A relativistic kinetic energy with a cubic-plus-quartic potential on the line

(a) A particle on the line has H = √(p² + M²) + V with M = 0 and V = x⁴/4 + |x|³/2 (ħ = c = 1). Enclose its lowest energy E₀ among odd states.
(b) As in (a), with V = x⁴/2 + |x|³/2.
(c) As in (a), with V = x⁴ + |x|³/2.

Bounds are rounded outwards (lower ones down, upper ones up), and Kato's constant is rounded down. Gaps and percentages come from the rounded numbers as printed.

(a) Writing ψ = xf(|x|) makes f a radial function in 3 dimensions, on which |p| acts as it does there. As e^(−t|p|) preserves positivity, Barta's |p| ≥ (|p|φ)/φ holds for φ > 0. On the Poisson kernel b(b² + x²)^(−2), and on its integral over b, |p| acts as −∂/∂b. Take x > 0, since all terms are even.

Kato's inequality has the constant 2/π > 5/8 here, so |p| ≥ (5/8)/x. With U = V + (5/8)/x,
  x(U − 13/12) = x⁵/4 + x⁴/2 − 13x/12 + 5/8 = x(x − 2/3)²(x²/4 + 5x/6 + 1) + (26/27)(x − 165/208)² + 95/4992 ≥ 0
so E₀ ≥ 13/12 > 1.083.

φ = (16/25 + x²)^(−1) gives |p| ≥ (8/5)/(16/25 + x²). With U = V + (8/5)/(16/25 + x²),
  (25x² + 16)(U − 8/5) = 25x⁶/4 + 25x⁵/2 + 4x⁴ + 8x³ − 40x² + 72/5 = (x − 4/5)²(25x⁴/4 + 45x³/2 + 36x² + 256x/5 + 272/25) + 8(x − 24/25)² + 8/125 ≥ 0
so E₀ ≥ 8/5 = 1.6.

φ = (16/9 + x²)^(−2) gives |p| ≥ (4 − 3x²/4)/(16/9 + x²). With U = V + (4 − 3x²/4)/(16/9 + x²),
  (9x² + 16)(U − 9/5) = 9x⁶/4 + 9x⁵/2 + 4x⁴ + 8x³ − 459x²/20 + 36/5 = (x − 4/5)²(9x⁴/4 + 81x³/10 + 388x²/25 + 3456x/125 + 45/4) + 13x²/125 + 954x/3125 ≥ 0
so E₀ ≥ 9/5 = 1.8.

Upper bound. The state f = e^(−a²x²/2) has ⟨H⟩ = 2a/√π + 15/(16a⁴) + 2/(√π·a³). That is least near a = 1.51, and a = 3/2 gives E₀ ≤ 3/√π + 5/27 + 16/(27√π) = 5/27 + 97/(27√π) < 2.213.

So 1.800 ≤ E₀ ≤ 2.213, a gap of 19% of the height above M + min V (2.21). Numerically (uncertified) E₀ ≈ 2.2092. On the same scale the lower bounds 1.083, 1.600 and 1.800 miss it by 51%, 28% and 19%, and the upper by 0.17%.

(b) Kato's inequality has the constant 2/π > 5/8 here, so |p| ≥ (5/8)/x. With U = V + (5/8)/x,
  x(U − 7/6) = x⁵/2 + x⁴/2 − 7x/6 + 5/8 = x(x − 2/3)²(x²/2 + 7x/6 + 4/3) + (34/27)(x − 95/136)² + 155/14688 ≥ 0
so E₀ ≥ 7/6 > 1.166.

φ = (1 + x²)^(−1) gives |p| ≥ 2/(1 + x²). With U = V + 2/(1 + x²),
  (x² + 1)(U − 8/5) = x⁶/2 + x⁵/2 + x⁴/2 + x³/2 − 8x²/5 + 2/5 = (x − 2/3)²(x⁴/2 + 7x³/6 + 11x²/6 + 131x/54 + 332/405) + 2x/135 + 26/729 ≥ 0
so E₀ ≥ 8/5 = 1.6.

φ = (1 + x²)^(−2) gives |p| ≥ (3 − x²)/(1 + x²). With U = V + (3 − x²)/(1 + x²),
  (x² + 1)(U − 15/8) = x⁶/2 + x⁵/2 + x⁴/2 + x³/2 − 23x²/8 + 9/8 = x(x − 5/6)²(x³/2 + 4x²/3 + 19x/8 + 763/216) + (3533/2592)(x − 9/10)² + x/2430 + 67/3200 ≥ 0
so E₀ ≥ 15/8 = 1.875.

Upper bound. The state f = e^(−a²x²/2) has ⟨H⟩ = 2a/√π + 15/(8a⁴) + 2/(√π·a³). That is least near a = 1.63, and a = 5/3 gives E₀ ≤ 10/(3√π) + 243/1000 + 54/(125√π) < 2.368.

So 1.875 ≤ E₀ ≤ 2.368, a gap of 21% of the height above M + min V (2.36). Numerically (uncertified) E₀ ≈ 2.3615. On the same scale the lower bounds 1.166, 1.600 and 1.875 miss it by 51%, 32% and 21%, and the upper by 0.28%.

(c) Kato's inequality has the constant 2/π > 5/8 here, so |p| ≥ (5/8)/x. With U = V + (5/8)/x,
  x(U − 6/5) = x⁵ + x⁴/2 − 6x/5 + 5/8 = (x − 2/3)²(x³ + 11x²/6 + 2x + 6/5) + (88/135)(x − 3/8)² ≥ 0
so E₀ ≥ 6/5 = 1.2.

φ = (1/4 + x²)^(−1) gives |p| ≥ 1/(1/4 + x²). With U = V + 1/(1/4 + x²),
  (4x² + 1)(U − 229/136) = 4x⁶ + 2x⁵ + x⁴ + x³/2 − 229x²/34 + 315/136 = (x − 3/4)²(4x⁴ + 8x³ + 1528x²/153 + 560x/51 + 70/17) + 467x⁴/612 ≥ 0
so E₀ ≥ 229/136 > 1.683.

φ = (1 + x²)^(−2) gives |p| ≥ (3 − x²)/(1 + x²). With U = V + (3 − x²)/(1 + x²),
  (x² + 1)(U − 33/16) = x⁶ + x⁵/2 + x⁴ + x³/2 − 49x²/16 + 15/16 = (x − 3/4)²(x⁴ + 2x³ + 55x²/16 + 40x/9 + 5/3) + 25x³/288 + x²/256 ≥ 0
so E₀ ≥ 33/16 > 2.062.

Upper bound. The state f = e^(−a²x²/2) has ⟨H⟩ = 2a/√π + 15/(4a⁴) + 2/(√π·a³). That is least near a = 1.80, and a = 7/4 gives E₀ ≤ 7/(2√π) + 960/2401 + 128/(343√π) < 2.586.

So 2.062 ≤ E₀ ≤ 2.586, a gap of 20% of the height above M + min V (2.58). Numerically (uncertified) E₀ ≈ 2.5762. On the same scale the lower bounds 1.200, 1.683 and 2.062 miss it by 53%, 35% and 20%, and the upper by 0.38%.